Extinction rate of a population with double branching

Each site of an infinite chain is empty (0) or holds a particle (1). Strings of adjacent sites change as follows:
1 → 0 at rate 1
010 → 111 at rate 0.75
Bound the gap α above the empty state: the supremum of the rates at which the mean particle number decays exponentially from every finite start.

Bounds are rounded outwards (lower ones down, upper ones up). The percentage width comes from the printed bounds.

Let [w] count the occurrences of a pattern w, with * for any site, and let a prime denote the expected rate of change. Empty sites can be eliminated, as in [10] = [1] − [11]. Then
[1]′ = 0.5[1] − 3[11] + 1.5[111]
[11]′ = 1.5[1] − 5[11] + 1.5[1*1] − 0.75[1*11] − 0.75[11*1] + 1.5[1111]
[111]′ = 0.75[1] − 1.5[11] + 1.5[1*1] − 3.75[111] − 1.5[11*11] + 1.5[11111]

Lower bounds. These equations need not close. It is enough to find a combination F, at least a multiple of the particle number, with F′ ≤ −γF in every finite configuration; then α ≥ γ.
- F = [1] has F′ = 0.5[1] − 3[11] + 1.5[111]. On the configurations 1, 11, 101, 111, 1001, 1011, 1101, 1111, −F′/F is −0.50, 1.00, −0.50, 1.00, −0.50, 0.50, 0.50, 1.00. In general −F′ + 0.5F = 1.5[11] + 1.5[011] ≥ 0, which does not show decay.
- F = 20[1] − 9[11] = 11[1] + 9[01] has F′ = −3.5[1] − 15[11] − 13.5[1*1] + 30[111] + 6.75[1*11] + 6.75[11*1] − 13.5[1111]. On the configurations 1, 11, 101, 111, 1001, 1011, 1101, 1111, −F′/F is 0.18, 0.71, 0.51, 0.57, 0.18, 0.63, 0.63, 0.49. In general −F′ − 0.17F = 0.1[1] + 0.03[11] + 9.75[011] + 6.75[101] + 6.75[0011] + 6.75[0101] ≥ 0, so α ≥ 0.17.
- F = 30[1] − 22[11] + 7[111] = 15[1] + 8[01] + 7[010] has F′ = −12.75[1] + 9.5[11] − 22.5[1*1] + 18.75[111] + 16.5[1*11] + 16.5[11*1] − 33[1111] − 10.5[11*11] + 10.5[11111]. On the configurations 1, 11, 101, 111, 1001, 1011, 1101, 1111, −F′/F is 0.43, 0.42, 0.80, 0.43, 0.43, 0.51, 0.51, 0.44. In general −F′ − 0.42F = 0.02[1] + 0.13[010] + 0.68[111] + 6[0101] + 6[1010] + 10.5[01010] ≥ 0, so α ≥ 0.42.

Upper bounds. Ending the process once its particles span more than 3 sites only speeds the decay. The shapes 1, 11, 101, 111 then have the generator G = [[−1.75,0,0,0.75], [2,−2,0,0], [2,0,−3.5,0], [0,2,1,−3]]. The vector f = (16, 23, 11, 24) has −Gf = (10, 14, 6.5, 15) ≤ 0.625f, so α ≤ 0.625. Widths 2, 4, 6, 9, 12 with f optimized give 1.75, 0.508, 0.4727, 0.46706, 0.466749 (the last in 3 s).

An F with F′ ≥ −γF likewise gives α ≤ γ. Linear programs over the patterns up to each length, verified in integers, give:
length | α ≥ | α ≤ | seconds
1 | fails (≈ −0.50) | 1.00 | 0.2
2 | 0.177 | 0.740 | 0.2
3 | 0.426 | 0.571 | 0.2
4 | 0.4587 | 0.508 | 0.2
5 | 0.46577 | 0.481 | 0.3
6 | 0.46658 | 0.4717 | 0.7
8 | 0.466720 | 0.46738 | 12

So 0.466720 ≤ α ≤ 0.466749, a width of 0.0062% of the upper bound. Of the lengths tried, 2 is the first to prove exponential extinction.